Hydrogen in a hard sphere with a magnetic field

In atomic units and without spin, H = ½(p + A)² − 1/r, with A = 0.2(−y, x, 0), in the continuum ball r < 3, with ψ = 0 at its wall. Enclose E, the lowest level with L_z = −2 and odd parity in z. Levels are counted within that sector.

Bounds are rounded outwards (lower ones and floors down, upper ones up). Gaps come from the printed numbers.

Split off U = 0.02(x² + y²), which is at least 0 in the ball. The rest, including 0.2L_z, separates, and local energies bound its first levels:
level | orbital | at least
1 | 4f | 1.803
2 | 6h | 3.998
3 | 5f | 5.005

Try f = r³(3 − r)Y(3, −2), where Y(ℓ, m) are normalized spherical harmonics with Condon–Shortley signs.
  (x² + y²)Y(3, −2) = r²[(2/3)Y(3, −2) − (2√11/33)Y(5, −2)], and ⟨r²⟩ = 135/26.
With ⟨½p²⟩ = 55/18 and ⟨1/r⟩ = 11/24, E ≤ 55/18 − 11/24 − 0.4 + 9/130 ≤ 2.267, and the variance is 4.883. Temple's bound E ≥ ⟨H⟩ − variance/(ρ − ⟨H⟩) needs a floor ρ under level 2 but above ⟨H⟩, and 3.998 is one.

With ρ = 3.998 as the floor for level 2, the single function f gives about 2.2665 − 4.883/1.732, so E ≥ −0.6. Two orthogonal functions, each normalized, do better:
function | row of H | row of H² | coefficient
r³(3 − r)Y(3, −2) | 2.2665, 1.3795 | 10.0200, 24.3550 | 20
r³(3 − r)(r − 9/4)Y(3, −2) | 1.3795, 6.5813 | 24.3550, 94.8633 | −5
That mixture has ⟨H⟩ ≈ 795.2325/425 ≈ 1.8711, ⟨H²⟩ ≈ 1508.5825/425 ≈ 3.5496 and variance 0.0486, so 1.848 ≤ E ≤ 1.872.

Lehmann's lower bound is Temple's for the best mixture. Here it and Ritz's upper bound use polynomials in r, x, y and z that vanish at the wall, and Δ ≈ 2.19 is the distance to level 2.
degree | functions | Lehmann from 3.998 | Ritz | gap/Δ | seconds, given the matrices
4 | 1 | −0.6 | 2.3 | 1.3 | 0.003
5 | 2 | 1.849 | 1.864 | 0.0068 | 0.003
6 | 4 | 1.8560 | 1.8616 | 0.0026 | 0.003
7 | 6 | 1.86027 | 1.86050 | 1.1e-4 | 0.008
8 | 9 | 1.860464 | 1.860478 | 6.4e-6 | 0.005
10 | 16 | 1.8604759970 | 1.8604760063 | 4.2e-9 | 0.004

The best function has ⟨x² + y²⟩ ≈ 2.83 (f has 3.46), and its largest weights are 0.999932 on Y(3, −2) and 6.8e-5 on Y(5, −2) (uncertified).

Scaling the applied field:
factor | steps in s | level 2's floor before | after | lower | upper
0.1 | 0 | 4.358 | 4.358 | 2.16422 | 2.16423
0.3 | 0 | 4.278 | 4.278 | 2.08879 | 2.08880
0.7 | 0 | 4.118 | 4.118 | 1.95156 | 1.95157
1 | 0 | 3.998 | 3.998 | 1.86047 | 1.86048
1.3 | 0 | 3.878 | 3.878 | 1.77936 | 1.77937